The transverse-field Ising model on a polyhedron of 12 triangles and 4 quadrilaterals, at Γ = 2

With Pauli matrices on 12 sites, H = C − Γ Σ Xᵢ and C = Σ J ZᵢZⱼ over 26 bonds:
J = 1 on 2–3, 2–6, 2–9, 3–5, 3–6, 3–12, 5–6, 5–11, 6–7, 7–9, 7–11, 9–11, 9–12, 11–12
J = −1 on 1–2, 1–3, 1–6, 3–4, 4–5, 4–6, 7–8, 8–9, 8–11, 9–10, 10–11, 10–12
Bound the lowest energy E₀.

Bounds are rounded outwards (lower ones down, upper ones up), and the values g(b) are rounded down before they are summed. Errors come from the printed bounds.

C is least, −14, in 2 configurations, such as {1,3,4,6,8,9,10,11} down, which frustrates 1–2, 3–6, 4–5, 7–8, 9–11, 10–12. So −14 − 12×2 = −38 ≤ E₀ ≤ −24, the energy with every X = 1. Give each site half of its bonds' energy, of size at most ½Σ|J|. Xᵢ anticommutes with that, so E₀ ≥ −4×√(2² + 1.5²) − 4×√(2² + 2²) − 4×√(2² + 3²) ≥ −35.736. That ignores frustration. Sharing out only 0.55C, and bounding the rest by C's minimum, E₀ ≥ −0.45×14 − 4×√(2² + 0.825²) − 4×√(2² + 1.1²) − 4×√(2² + 1.65²) ≥ −34.456.

No off-diagonal element is positive, so E₀ ≥ min Hψ/ψ over configurations, for any ψ > 0 (Barta). Take ψ = r^(C/2) with r = 0.8282. If flipping site i raises C by 2bᵢ, then Hψ/ψ = Σ g(bᵢ) with g(b) = −b/2 − 2×0.8282ᵇ, which is at least −3.646 at b = 6, −2.941 at 4, −2.637 at 3, −2.372 at 2, −2.157 at 1, −2 at 0, −1.915 at −1, −1.916 at −2, −2.021 at −3, −2.251 at −4, −3.198 at −6. The worst configuration at 7 of the 19 values of C:
C | configurations | down spins of the worst | Hψ/ψ
−14 | 2 | {1,3,4,6,8,9,10,11} | 4g(4) + 4g(2) + 4g(1) ≥ −29.88
−12 | 8 | {1,3,4,6,8,9,11} | 3g(4) + 5g(2) + 3g(1) + g(−1) ≥ −29.069
−10 | 40 | {1,3,4,6,9,11} | 4g(4) + 2g(2) + 2g(1) + 2g(0) + 2g(−1) ≥ −28.652
−2 | 700 | {2,5,7,8,10} | 2g(4) + 3g(2) + 2g(1) + g(−1) + 2g(−2) + g(−3) + g(−4) ≥ −27.331
4 | 352 | {1,2,4,7,8} | 2g(4) + g(3) + g(0) + 2g(−1) + 3g(−2) + g(−3) + 2g(−4) ≥ −26.62
10 | 104 | {1,4,9} | g(2) + 2g(1) + 3g(0) + g(−2) + 2g(−3) + g(−4) + 2g(−6) ≥ −27.291
26 | 2 | {1,4,8,10} | 4g(−3) + 4g(−4) + 4g(−6) ≥ −29.88
The other 12 values of C give at least −28.466, so Barta's bound is E₀ ≥ −29.88.

The eigenvector certifies −26.49681 ≤ E₀ ≤ −26.49680. It has mean X ≈ 0.91, and weight ≈ 0.019 on the 2 minima of C. Optimized Barta and Rayleigh bounds, with sizes counted after symmetry, and errors from that upper end relative to the 2.4968 that it gains below −24:
  log ψ ∝ C (1 parameter): −29.877 (135%) and −26.381 (4.6%)
  a weight per bond (5 parameters): −28.114 (65%) and −26.433 (2.6%)
  + ZᵢZⱼ at distance 2 (13 parameters, 0.1 s): −26.989 (20%) and −26.4932 (0.14%)
  + all ZᵢZⱼ (15 parameters): −26.933 (17%) and −26.4948 (0.080%)
  + any function of each bᵢ (22 parameters, 0.2 s): −26.655 (6.3%) and −26.49603 (0.031%)
Minimizing ⟨H⟩ subject only to ⟨O†O⟩ ≥ 0 needs no enumeration. It gives −26.700 (8.1%; 48 moments) with O spanned by 1 and single Paulis, −26.700 (8.1%; 122 moments) with bond ZZ too and −26.5053 (0.34%; 886 moments, 2 s) with all bond strings.

The two simple lower bounds at other fields, each retuned, with wC shared out among the sites and the rest bounded by C's minimum:
Γ | w | anticommutation ≥ | r | Barta ≥ | E₀ ≤
0.25 | 0.05 | −16.59 | 0.58 | −15.03 | −14.21
1 | 0.3 | −24.24 | 0.744 | −20.42 | −17.26
3 | 0.85 | −44.69 | 0.8711 | −40.47 | −37.74
10 | 1 | −123.01 | 0.9537 | −121.63 | −120.59